Local energies of the XZ chain in a field

Each site n ∈ ℤ has a spin ½, with Pauli matrices Xₙ, Yₙ, Zₙ, and

H = Σₙ [−XₙXₙ₊₁ + ZₙZₙ₊₁ − Zₙ].

Bound the ground-state energy per site, e, by Barta's inequality with Jastrow functions.

Bounds are rounded outwards (lower ones down, upper ones and ⟨H⟩ up), but a fraction's decimal after ≈ is rounded to the nearest. Gaps come from the printed bounds.

No off-diagonal element in the z basis is positive. The ground state is then nonnegative, so for any ψ > 0, e is an average of the local energy Hψ/ψ per site over configurations, and at least its minimum.

For ψ = 1 the local energy is −1 on the repeated pattern ↑, 1 on ↓, −2 on ↑↓, −5/3 on ↑↑↓ and −1.5 on ↑↑↑↓, and a search of all patterns finds nothing lower than −2.

For ψ = Πₙ u^((1/2) Zₙ) v^((1/2) ZₙZₙ₊₁), lowering Zₙ and lowering Zₙ₊₁ multiplies ψ by u⁻² v^(−Zₙ₋₁ − Zₙ₊₂); lowering Zₙ and raising Zₙ₊₁, by v^(−Zₙ₋₁ + Zₙ₊₂) (with the values before the move).

pattern | local energy | at u = 5/4, v = 11/16
↑ | −u⁻²v⁻² | −1.3540
↓ | 2 − u²v⁻² | −1.3058
↑↓ | −1 − v² | −1.4727
↑↑↓ | −4/3 − (1/3)u⁻²v² | −1.4342

Each piece of the local energy depends on at most four consecutive spins, so a configuration is a path through overlapping words, and the lowest is a cycle. The table shows a few, including the lowest from a search of them all, the pattern ↑↓, so e ≥ −377/256 ≈ −1.4727.

A matrix-product state of bond dimension 32 gives e ≤ −1.337. Each row below optimizes one factor for every product of z components of its type. The factors printed above were simplified, so a row of the same type can do better. A gap is the distance to −1.337 as a fraction of |e| ≈ 1.337.

products | factors | e ≥ | gap | some lowest patterns | ⟨H⟩ in ψ | time
one site | 1 | −2 | 50% | ↑↓ | −0.99999 | 0.01 s
pairs, distance ≤ 1 | 2 | −1.448 | 8.3% | ↑, ↓, ↑↓ | −1.302 | 0.01 s
pairs, distance ≤ 2 | 3 | −1.435 | 7.3% | ↑, ↓, ↑↓ | −1.303 | 0.01 s
pairs, distance ≤ 3 | 4 | −1.428 | 6.8% | ↑, ↓, ↑↓ | −1.304 | 0.01 s
pairs, distance ≤ 4 | 5 | −1.423 | 6.4% | ↓, ↑↓, ↑↑↓↓ | −1.305 | 0.03 s
pairs, distance ≤ 5 | 6 | −1.421 | 6.3% | ↑↓, ↑↑↓, ↑↑↓↑↓ | −1.304 | 0.07 s
pairs, distance ≤ 6 | 7 | −1.421 | 6.3% | ↑↓, ↑↑↓, ↑↑↓↑↓ | not computed | 0.2 s
degree ≤ 4, distance ≤ 4 | 15 | −1.378 | 3.1% | ↑, ↑↑↓↑↓, ↑↓↓↓↓ | −1.324 | 0.1 s
degree ≤ 4, distance ≤ 5 | 26 | −1.373 | 2.7% | ↑↓↓↓, ↑↑↑↓↓, ↑↑↓↑↓ | −1.3286 | 0.4 s

So local energies and that state give −1.373 ≤ e ≤ −1.337. The lower bound comes from the optimized factors of the row “degree ≤ 4, distance ≤ 5”, by a separate certificate that is not printed. For comparison, locally translation-invariant density matrices on seven spins give e ≥ −1.370 (0.6 s). Altogether, with those density matrices, −1.370 ≤ e ≤ −1.337.